A moment bootstrap for the t–J model on the sawtooth chain at n = 2/3

Spin-½ electrons move on an infinite one-dimensional lattice with sites A and B in each cell, and the operators c are projected so that no site is doubly occupied. Each cell's bonds, with the far end's cell offset in brackets, are of two types:
  α (base): A–A(1)
  β (teeth): A–B, B–A(1)
Coordination numbers are 4 for A, and 2 for B.

  H = Σ_bonds [−t T_ij + J(S_i·S_j − (1/4) n_i n_j)],

with T_ij = Σ_σ (c†_iσ c_jσ + h.c.), n_i = n_i↑ + n_i↓ and S_i the spin at i. Here t = −1 and J = 0.3. There are n = 2/3 electrons per site, or 4/3 per cell, and e is the ground-state energy per site. Which families of operators raise the lower bound on e most?

Bounds on e are rounded outwards (lower ones down, upper ones up), and a tiny safety margin can shift even round values. Gaps and percentages come from the rounded bounds.

For any operators O_a, the matrix ⟨O_a† O_b⟩ is positive semidefinite. The expectation values (moments) of a ground state averaged over the symmetries of H obey this. So the least energy of all symmetric moments that do, and that have the given density, is a lower bound, which a sum of squares certifies. Sites are named by position, so B1 is site B of cell 1. The equations of motion
  [c↑(A1), H] = [c↑(A0) + c↑(B0) + c↑(B1) + c↑(A2)] − 0.075 [n(A0) + n(B0) + n(B1) + n(A2)] c↑(A1) + 0.15([S(A0) + S(B0) + S(B1) + S(A2)]·σ c(A1))↑ − 0.5 n(A1) [c↑(A0) + c↑(B0) + c↑(B1) + c↑(A2)] + (S(A1)·σ [c(A0) + c(B0) + c(B1) + c(A2)])↑,
  [c↑(B0), H] = [c↑(A0) + c↑(A1)] − 0.075 [n(A0) + n(A1)] c↑(B0) + 0.15([S(A0) + S(A1)]·σ c(B0))↑ − 0.5 n(B0) [c↑(A0) + c↑(A1)] + (S(B0)·σ [c(A0) + c(A1)])↑
suggest which O to try, with σ the Pauli matrices.

Positive density matrices on single bonds, kept throughout, give e ≥ −1.1897. At that optimum the amplitudes g = ⟨c†_i↑ c_j↑⟩ around site A have Σg² = 2 × 0.222² + 2 × 0.157² ≈ 0.148, within Pauli's limit ⟨n↑⟩(1 − ⟨n↑⟩) = 0.278 × 0.722 ≈ 0.201. Operators are taken from windows: those of radius 0 to 5, counted in bonds, around the site A0 hold 1, 5, 9, 13, 17 and 21 sites. Taking as O every c_i and c†_i in the largest window gives −1.1294. That optimum has Σg² = 2 × 0.153² + 2 × 0.166² ≈ 0.102. The site is empty, spin up or spin down with probabilities 0.309, 0.3455 and 0.3455, and Cauchy–Schwarz limits Σg² to 0.309 × 0.3455 ≈ 0.107. With windows of radius 0, 1, 2, 3 and 5 this bound is −1.1897, −1.1501, −1.1323, −1.1298 and −1.1294.

Upper bounds come from trial states. Uncorrelated sites, filled at random, have energy −0.05. A Fermi sea with one fixed spin direction on each site (a net spin of 0.33 per site) gives e ≤ −0.7235. Matrix-product states of bond dimension 16, 40 and 100 give e ≤ −0.7372, −0.7380 and −0.7382. A gap is the distance from a lower bound to −0.7382, relative to the energy −0.05 + 0.7382 = 0.6882 gained over the uncorrelated sites.

Each round now tries every remaining family and keeps the best. One-site operators fill the window of radius 2, and the others that of radius 1, which has 6 bonds. Here a pair i, j is a bond; l is two bonds from i; ñ_i = n_i − 2/3. Adjoints and all spin components are included. The 5-site ρ is the density matrix of the sites A0 B0 A1 B1 A2. A ground state also has ⟨[H, O]⟩ = 0, which is tried for number-conserving O of low degree whose equation needs no new moments. Each entry is the rise of the rounded lower bound, in percent of the distance 0.3912 from −1.1294 to the upper bound, and 0 stands for anything under 0.05.
family | new moments at first | round 1 | round 2 | round 3 | round 4 | round 5 | round 6
{n_i, S_i, c†_i c_j} | 64 | 76.5 | 0.8 | 0.4 | kept | kept | kept
c_i c_j | 16 | 36.1 | 0 | 0 | 0 | 0 | 0
ñ_i c_j | 79 | 41.6 | 0.4 | 0.3 | 0.2 | 0.2 | kept
S_i c_j | 96 | 84.5 | 1.8 | kept | kept | kept | kept
ñ_i ñ_j | 10 | 0 | 0 | 0 | 0 | 0 | 0
ñ_i c_l | 81 | 1.3 | 0 | 0.1 | 0.1 | 0 | 0.1
S_i c_l | 90 | 2.4 | 0.1 | 0.4 | 0.2 | kept | kept
S_i S_l | 11 | 0 | 0 | 0 | 0 | 0 | 0
5-site ρ | 314 | 90.5 | kept | kept | kept | kept | kept
⟨[H, O]⟩ = 0 | 0 | no equations | 0 | 0.1 | 0.1 | 0.1 | 0.1
Most of what S_i c_j offered in round 1 is also supplied by 5-site ρ. Most of what {n_i, S_i, c†_i c_j} offered in round 1 is also supplied by 5-site ρ.

In the ladder each row adds to those above it. The last columns are some uncertified means at one optimum. Sums and limits use their unrounded values.
added | moments | largest matrix | seconds for this solve alone | lower bound | gap | T_ij on α | S_i·S_j on α | n_i n_j on α | T_ij on β | S_i·S_j on β | Σg² | its Cauchy–Schwarz limit
bonds only | 8 | 2 | <0.1 | −1.1897 | 66% | −0.887 | −0.085 | 0.113 | −0.629 | −0.250 | 0.148 | 0.123
c_i | 35 | 21 | <0.1 | −1.1294 | 57% | −0.614 | −0.288 | 0.384 | −0.665 | −0.250 | 0.102 | 0.107
5-site ρ | 349 | 30 | 0.3 | −0.7753 | 5.4% | −0.413 | 0.010 | 0.298 | −0.550 | 0.059 | 0.059 | 0.122
S_i c_j | 397 | 33 | 0.4 | −0.7684 | 4.4% | −0.389 | −0.0001 | 0.314 | −0.542 | 0.024 | 0.056 | 0.120
{n_i, S_i, c†_i c_j} | 421 | 33 | 0.4 | −0.7670 | 4.2% | −0.397 | 0.001 | 0.318 | −0.536 | 0.021 | 0.056 | 0.120
S_i c_l | 475 | 41 | 0.5 | −0.7662 | 4.1% | −0.395 | −0.001 | 0.319 | −0.536 | 0.022 | 0.055 | 0.120
ñ_i c_j | 523 | 53 | 0.5 | −0.7656 | 4.0% | −0.393 | −0.002 | 0.320 | −0.536 | 0.021 | 0.055 | 0.120
⟨[H, O]⟩ = 0 | 523 | 53 | 0.5 | −0.7652 | 3.9% | −0.395 | −0.002 | 0.319 | −0.534 | 0.022 | 0.055 | 0.120
all the others at once | 591 | 61 | 0.6 | −0.7647 | 3.9% | −0.396 | −0.002 | 0.319 | −0.533 | 0.020 | 0.055 | 0.120
A spin with four neighbours has Σ_j S_i·S_j ≥ −1.5. In the row 'c_i', site A holds a spin with probability 0.691, which allows −1.037, yet the sum is −1.076. The later rows respect this to 0.01 at that site.

From the bound −0.7652 after round 6, leaving out 5-site ρ costs 0.0118; c_i costs 0.0066; S_i c_j costs 0.0055; ñ_i c_j costs 0.0008; S_i c_l costs 0.0008; ⟨[H, O]⟩ = 0 costs 0.0004; {n_i, S_i, c†_i c_j} costs 0.0001.

The gap 0.0265 of the best bound splits among the terms of H by the difference of their uncertified means:
term | coefficient per site | mean in the bound | in the best trial state | part of the gap
T_ij on α bonds | 0.5 | −0.39580 | −0.39067 | 0.0026
S_i·S_j on α bonds | 0.15 | −0.00202 | −0.00419 | −0.0003
n_i n_j on α bonds | −0.0375 | 0.31892 | 0.34298 | −0.0009
T_ij on β bonds | 1 | −0.53325 | −0.50701 | 0.0262
S_i·S_j on β bonds | 0.3 | 0.02043 | 0.01882 | −0.0005
n_i n_j on β bonds | −0.075 | 0.36511 | 0.37365 | −0.0006

Result: −0.7647 ≤ e ≤ −0.7382, a gap of 3.9%. The best mean-field energy found, −0.7235, is too high by 0.0147 to 0.0412.